Adsorbed layer on the checkerboard lattice, with V₁, V₂, V₂′, V₃ and V₅

The infinite checkerboard lattice consists of the integer points (x, y) with x + y odd, with metric R² = x² + y². Only symmetries that also keep the grid of points with x and y both even count. Each site has an occupation n = 0 or 1, and H = Σ V nᵢnⱼ, counting each pair once, with couplings labelled by symmetry class. The particles model adatoms on the bridge sites of an fcc(100) face, ignoring any lower symmetry of the substrate.

class | R² | example | pairs per site
1 | 2 | (1,0) to (0,1) | 2
2 | 4 | (−1,0) to (1,0) | 1
2′ | 4 | (0,1) to (2,1) | 1
3 | 8 | (−1,0) to (1,2) | 2
5 | 16 | (−3,0) to (1,0) | 1

Bound the least energy per site E₀ at each coverage θ from 0 to 1/2, for (V₁, V₂, V₂′, V₃, V₅) = (3, −1, 1, 3, 1), (20, 7, 7, 2, −3), (6, 1, 1, 2, −1) and (10, 5, 3, 1, 1).

With spatial averages θ = ⟨n⟩ and P = ⟨nᵢnⱼ⟩, the energy per site is E = 2V₁P₁ + V₂P₂ + V₂′P₂′ + 2V₃P₃ + V₅P₅. An inequality that holds in every state of a small cluster can be averaged over all the cluster's symmetry images. That makes it a linear constraint on these moments in any configuration, periodic or not. Below, a, b, c, … are the values on a cluster's sites, in order, and brackets give the classes of their pairs. Coexisting domains of two structures attain the chord between their points (θ, E). Kanamori's method proves a chord to be E₀ by writing E minus the chord as a sum of nonnegative terms.

For (3, −1, 1, 3, 1), E = 6P₁ − P₂ + P₂′ + 6P₃ + P₅. A search of periodic cells suggests these structures, with moments (θ, P₁, P₂, P₂′, P₃, P₅):
I: the empty lattice; (0, 0, 0, 0, 0, 0); E = 0
II: particles only at (0,−1), (3,0), (0,1), (1,4), with periods (4,4), (4,−4) (16-site 2√2×2√2 cell); (1/4, 0, 1/8, 0, 0, 0); E = −1/8
III: particles only where y ≡ 0 mod 3 (6-site cell); (1/3, 0, 1/6, 1/6, 0, 1/6); E = 1/6
IV: particles only at (1,0), (3,0), (0,1), (0,3), with periods (4,0), (0,4) (8-site 2×2 cell); (1/2, 1/4, 1/2, 0, 0, 1/2); E = 3/2

On the 4-site cluster a (−1,0), b (1,0), c (3,0), d (1,2) [ab, bc in class 2; bd in 2′; ad, cd in 3; ac in 5], the integer N = a−b+c+d has ⟨N⟩ = 2θ and ⟨N²⟩ = 4θ − 4P₂ − 2P₂′ + 4P₃ + 2P₅, so N(N−1) ≥ 0 gives L₁ = θ − 2P₂ − P₂′ + 2P₃ + P₅ ≥ 0.
Chord I–II is exact, as E + (1/2)θ = (1/2)L₁ + 6P₁ + (3/2)P₂′ + 5P₃ + (1/2)P₅ ≥ 0.
On the square a (1,0), b (0,1), c (2,1), d (1,2) [ab, ac, bd, cd in 1; ad, bc in 2′], N = a+b+c+d has ⟨N⟩ = 4θ and ⟨N²⟩ = 4θ + 8P₁ + 4P₂′, so (N−1)(N−2) ≥ 0 gives L₂ = 1 − 4θ + 4P₁ + 2P₂′ ≥ 0.
On the centred square a (0,−1), b (2,−1), c (1,0), d (0,1), e (2,1) [ac, bc, cd, ce in 1; ad, be in 2; ab, de in 2′; ae, bd in 3], N = a+b+c+d+e has ⟨N⟩ = 5θ and ⟨N²⟩ = 5θ + 8P₁ + 4P₂ + 4P₂′ + 4P₃, so (N−1)(N−2) ≥ 0 gives L₃ = 1 − 5θ + 4P₁ + 2P₂ + 2P₂′ + 2P₃ ≥ 0.
Chord II–III is exact, as E − ((7/2)θ − 1) = L₁ + (1/2)L₂ + (1/2)L₃ + 2P₁ + 3P₃ ≥ 0.
On (−1,0), (1,0), (1,2) [ab in 2; bc in 2′; ac in 3], (a−b+c)(a−b+c−1) ≥ 0 gives L₄ = θ − P₂ − P₂′ + P₃ ≥ 0.
On a (0,−1), b (−1,0), c (3,0), d (0,1), e (2,1), f (1,2), add these lines, whose means follow the arrows:
  a − 2(b + c + d + e) − 3f → −10θ
  2(df + ef) + bd + ce → 6P₁
  de → P₂′
  3cf + 2bf → 5P₃
  bc → P₅
  be + cd − (ac + af) → 0, in a further class 4, with R² = 10
Over 2⁶ states the least sum is −3, so L₅ = 3 − 10θ + 6P₁ + P₂′ + 5P₃ + P₅ ≥ 0.
Chord III–IV is exact, as E − (8θ − 5/2) = (1/3)L₁ + (1/2)L₂ + (1/3)L₄ + (2/3)L₅ + (5/3)P₃ ≥ 0.

So at chemical potential μ the ground state has θ = 1/4 for −1/2 < μ < 7/2 and θ = 1/3 for 7/2 < μ < 8. A linear program at fixed θ also bounds E₀, starting from the range that the one-site moment leaves each term alone (Fréchet's inequalities). The table gives its bound at the θ of II, III and IV as larger clusters are admitted, and the worst gap there, relative to the 7/4 by which IV beats a random arrangement with the same θ, which has E = 13/4.

θ | 1/4 | 1/3 | 1/2 | gap
each term alone (Fréchet) | −1/4 | −1/3 | −1/2 | 114%
plus L on ≤ 3 sites | −1/4 | −1/3 | −1/2 | 114%
plus L on ≤ 4 sites | −1/8 | 1/12 | 1/2 | 57%
plus L on ≤ 5 sites | −1/8 | 1/6 | 1 | 29%
plus L on ≤ 6 sites | −1/8 | 1/6 | 3/2 | 0

For (20, 7, 7, 2, −3), E = 40P₁ + 7P₂ + 7P₂′ + 4P₃ − 3P₅. The candidates are:
I: θ = 0, E = 0
V: particles only at (1,0), with periods (4,0), (0,4) (8-site 2×2 cell); (1/8, 0, 0, 0, 0, 1/8); E = −3/8
VI: particles only where 3x + y ≡ 1 mod 12 (12-site cell); (1/6, 0, 0, 0, 0, 1/12); E = −1/4
VII: particles only at (1,0), with periods (2,2), (2,−2) (4-site √2×√2 cell); (1/4, 0, 0, 0, 1/4, 1/4); E = 1/4
III: θ = 1/3, E = 11/6
VIII: particles only where x ≡ 0 mod 2 (2-site cell); (1/2, 0, 1/2, 1/2, 1/2, 1/2); E = 15/2

On (−3,0), (1,0) [in class 5], L₆ = ⟨b(1−a)⟩ = θ − P₅ ≥ 0.
Chord I–V is exact, as E + 3θ = 3L₆ + 40P₁ + 7P₂ + 7P₂′ + 4P₃ ≥ 0.
On a (0,−1), b (2,−1), c (−1,0), d (1,0), e (3,0), f (0,1), g (2,1), k (−1,2), l (1,2), m (3,2), add:
  2(c + e) − 2(a + b + d + f + g + l) → −8θ
  4(ac + be + cf + eg) + 2(ad + bd + df + dg + fk + fl + gl + gm) → 32P₁
  4(af + bg) + cd + de + kl + lm → 12P₂
  2(ab + dl + fg) + ck + em → 8P₂′
  2(ag + bf) + cl + dk + dm + el → 8P₃
  −2km − 6ce → −8P₅
  2(ak + al + bl + bm) − 2(ae + bc + cg + ef) → 0, in class 4
Over 2¹⁰ states the least sum is −2, so L₇ = 1 − 4θ + 16P₁ + 6P₂ + 4P₂′ + 4P₃ − 4P₅ ≥ 0.
Chord V–VI is exact, as E − (3θ − 3/4) = (3/4)L₇ + 28P₁ + (5/2)P₂ + 4P₂′ + P₃ ≥ 0.
On a (0,−1), b (2,−1), c (−1,0), d (1,0), e (3,0), f (0,1), g (2,1), k (1,2), add:
  c + e − 2(a + b + d + f + g + k) → −10θ
  3(ac + be + cf + eg) + 2(ad + bd + df + dg + fk + gk) → 24P₁
  3(af + bg) + cd + de → 8P₂
  2(ab + dk + fg) → 6P₂′
  2(ag + bf) + ck + ek → 6P₃
  −4ce → −4P₅
  2(ak + bk) − (ae + bc + cg + ef) → 0, in class 4
Over 2⁸ states the least sum is −2, so L₈ = 1 − 5θ + 12P₁ + 4P₂ + 3P₂′ + 3P₃ − 2P₅ ≥ 0.
Chord VI–VII is exact, as E − (6θ − 5/4) = (1/4)L₇ + L₈ + 24P₁ + (3/2)P₂ + 3P₂′ ≥ 0.
On the square a (0,−1), b (−1,0), c (1,0), d (0,1) [ab, ac, bd, cd in 1; ad, bc in 2], N = a+b+c+d has ⟨N⟩ = 4θ and ⟨N²⟩ = 4θ + 8P₁ + 4P₂, so (N−1)(N−2) ≥ 0 gives L₉ = 1 − 4θ + 4P₁ + 2P₂ ≥ 0.
On a (0,−1), b (−1,0), c (1,0), d (3,0), e (0,1), f (2,1), g (1,2) [ab, ac, be, ce, cf, df, eg, fg in 1; ae, bc, cd in 2; cg, ef in 2′; af, bg, dg in 3; ad, ag, bf, de in 4; bd in 5], N = a+b+c−d+e+f+g has ⟨N⟩ = 5θ and ⟨N²⟩ = 7θ + 12P₁ + 2P₂ + 4P₂′ + 2P₃ − 2P₅, so (N−1)(N−2) ≥ 0 gives L₁₀ = 1 − 4θ + 6P₁ + P₂ + 2P₂′ + P₃ − P₅ ≥ 0.
On a (0,−1), b (2,−1), c (−1,0), d (1,0), e (3,0), f (0,1), g (2,1), add:
  −2(a + b + d + f + g) → −10θ
  2(ac + ad + bd + be + cf + df + dg + eg) → 16P₁
  2(af + bg) + cd + de → 6P₂
  2(ab + fg) → 4P₂′
  2(ag + bf) → 4P₃
  −2ce → −2P₅
Over 2⁷ states the least sum is −2, so L₁₁ = 1 − 5θ + 8P₁ + 3P₂ + 2P₂′ + 2P₃ − P₅ ≥ 0.
Chord VII–III is exact, as E − (19θ − 9/2) = (1/2)L₂ + L₉ + 2L₁₀ + L₁₁ + 14P₁ ≥ 0.
On a (−1,0), b (3,0), c (0,1), d (1,2), e (2,3), add:
  b − (c + d + e) → −2θ
  2ac + cd + de → 4P₁
  ad + ce → 2P₃
  −2ab → −2P₅
  be − bc → 0, in class 4
Over 2⁵ states the least sum is −1, so L₁₂ = 1 − 2θ + 4P₁ + 2P₃ − 2P₅ ≥ 0.
Chord III–VIII is exact, as E − (34θ − 19/2) = 4L₂ + L₄ + 4L₉ + (3/2)L₁₂ + 2P₁ ≥ 0.
So θ = 1/8 for −3 < μ < 3, θ = 1/6 for 3 < μ < 6, θ = 1/4 for 6 < μ < 19 and θ = 1/3 for 19 < μ < 34. At θ = 1/2 the linear program's bound, with Fréchet's inequalities always kept, drops from 15/2 to 49/9 without L₂, 22/3 without L₄, 4 without L₉ and 57/8 without L₁₂. No other single L matters there.

For (6, 1, 1, 2, −1), E = 12P₁ + P₂ + P₂′ + 4P₃ − P₅. The candidates are:
I: θ = 0, E = 0
V: θ = 1/8, E = −1/8
IX: particles only where y ≡ 1 mod 4 (4-site cell); (1/4, 0, 0, 1/4, 0, 1/4); E = 0
III: θ = 1/3, E = 1/6
VIII: θ = 1/2, E = 5/2

Chord I–V is exact, as E + θ = L₆ + 12P₁ + P₂ + P₂′ + 4P₃ ≥ 0.
On a (0,−1), b (2,−1), c (−1,0), d (1,0), e (3,0), f (0,1), g (2,1), k (−1,2), l (1,2), m (3,2), o (0,3), p (2,3), add:
  −2(d + f + g + l) → −8θ
  2(ac + ad + bd + be + cf + df + dg + eg + fk + fl + gl + gm + ko + lo + lp + mp) → 32P₁
  af + bg + cd + de + fo + gp + kl + lm → 8P₂
  2(dl + fg) + ab + ck + em + op → 8P₂′
  ag + bf + cl + dk + dm + el + fp + go → 8P₃
  −2(ao + bp + ce + km) → −8P₅
Over 2¹² states the least sum is −2, so L₁₃ = 1 − 4θ + 16P₁ + 4P₂ + 4P₂′ + 4P₃ − 4P₅ ≥ 0.
Chord V–IX is exact, as E − (θ − 1/4) = (1/4)L₁₃ + 8P₁ + 3P₃ ≥ 0.
On a (0,−1), b (−1,0), c (1,0), d (3,0), e (0,1), f (2,1), g (1,2), add:
  d − (a + c + e + f + g) → −4θ
  2be + ab + ac + ce + cf + df + eg + fg → 9P₁
  ae + bc → 2P₂
  cg + ef → 2P₂′
  af + bg → 2P₃
  −2bd → −2P₅
  ag − de → 0, in class 4
Over 2⁷ states the least sum is −1, so L₁₄ = 1 − 4θ + 9P₁ + 2P₂ + 2P₂′ + 2P₃ − 2P₅ ≥ 0.
Chord IX–III is exact, as E − (2θ − 1/2) = (1/2)L₁₄ + (15/2)P₁ + 3P₃ ≥ 0.
On (0,−1), (1,0), (2,1) [ab, bc in 1; ac in 3], (a+b+c−1)(a+b+c−2) ≥ 0 gives L₁₅ = 1 − 3θ + 2P₁ + P₃ ≥ 0.
Chord III–VIII is exact, as E − (14θ − 9/2) = (1/2)L₂ + (1/2)L₉ + (1/2)L₁₂ + 3L₁₅ ≥ 0.
So θ = 1/8 for −1 < μ < 1, θ = 1/4 for 1 < μ < 2 and θ = 1/3 for 2 < μ < 14. At θ = 1/2 the linear program's bound drops from 5/2 to 9/4 without L₂, 2 without L₉ and 2 without L₁₅. No other single L matters there.

For (10, 5, 3, 1, 1), E = 20P₁ + 5P₂ + 3P₂′ + 2P₃ + P₅. The candidates are:
I: θ = 0, E = 0
X: particles only where 2x − y ≡ 0 mod 5 (10-site √5×√5 cell); (1/5, 0, 0, 0, 0, 0); E = 0
XI: particles only where 3x + y ≡ 1 mod 8 (8-site cell); (1/4, 0, 0, 0, 1/8, 0); E = 1/4
XII: particles only where 2x − y ≡ 0, 2 mod 7 (14-site cell); (2/7, 0, 1/14, 1/14, 1/14, 0); E = 5/7
III: θ = 1/3, E = 3/2
XIII: particles only where 3x + y ≡ 1, 3 mod 8 (8-site cell); (1/2, 1/8, 1/4, 1/4, 1/4, 0); E = 5

Chord I–X is exact, as E = 20P₁ + 5P₂ + 3P₂′ + 2P₃ + P₅ ≥ 0.
Chord X–XI is exact, as E − (5θ − 1) = L₃ + 16P₁ + 3P₂ + P₂′ + P₅ ≥ 0.
Chord XI–XII is exact, as E − (13θ − 3) = (1/2)L₂ + L₃ + (3/2)L₉ + 8P₁ + P₅ ≥ 0.
On a (1,−2), b (0,−1), c (2,−1), d (−1,0), e (1,0), f (3,0), g (−2,1), k (0,1), l (2,1), m (4,1), o (−1,2), p (1,2), r (3,2), s (0,3), t (2,3), u (1,4), add:
  −3(a + b + c + d + f + g + m + o + r + s + t + u) − 4(e + k + l + p) → −52θ
  3(ab + ac + be + ce + dg + dk + ek + el + fl + fm + go + ko + kp + lp + lr + mr + ps + pt + su + tu) + 2(bd + cf + os + rt) → 68P₁
  bk + cl + de + ef + ks + lt + op + pr → 8P₂
  2(bc + do + ep + fr + kl + st) + ae + gk + lm + pu → 16P₂′
  2(ad + af + bg + cm + gs + mt + ou + ru) → 16P₃
  2(bs + ct + df + or) → 8P₅
  ag + am + gu + mu − (br + co + dt + fs) → 0, in a further class 6, with R² = 18
Over 2¹⁶ states the least sum is −12, so L₁₆ = 3 − 13θ + 17P₁ + 2P₂ + 4P₂′ + 4P₃ + 2P₅ ≥ 0.
Chord XII–III is exact, as E − ((33/2)θ − 4) = (1/2)L₂ + 2L₉ + (1/2)L₁₆ + (3/2)P₁ ≥ 0.
On a (−1,0), b (1,0), c (3,0), d (0,1), e (2,1), f (1,2), add:
  −(a + b + c + d + e) − 2f → −7θ
  ad + bd + be + ce + df + ef → 6P₁
  bf → P₂′
  af + cf → 2P₃
  ac → P₅
Over 2⁶ states the least sum is −2, so L₁₇ = 2 − 7θ + 6P₁ + P₂′ + 2P₃ + P₅ ≥ 0.
Chord III–XIII is exact, as E − (21θ − 11/2) = L₂ + (5/2)L₉ + L₁₇ ≥ 0.
So θ = 1/5 for 0 < μ < 5, θ = 1/4 for 5 < μ < 13, θ = 2/7 for 13 < μ < 33/2 and θ = 1/3 for 33/2 < μ < 21. At θ = 1/2 the linear program's bound drops from 5 to 21/5 without L₂ and 5/2 without L₉. No other single L matters there.

The searches whose results were kept took 1 s.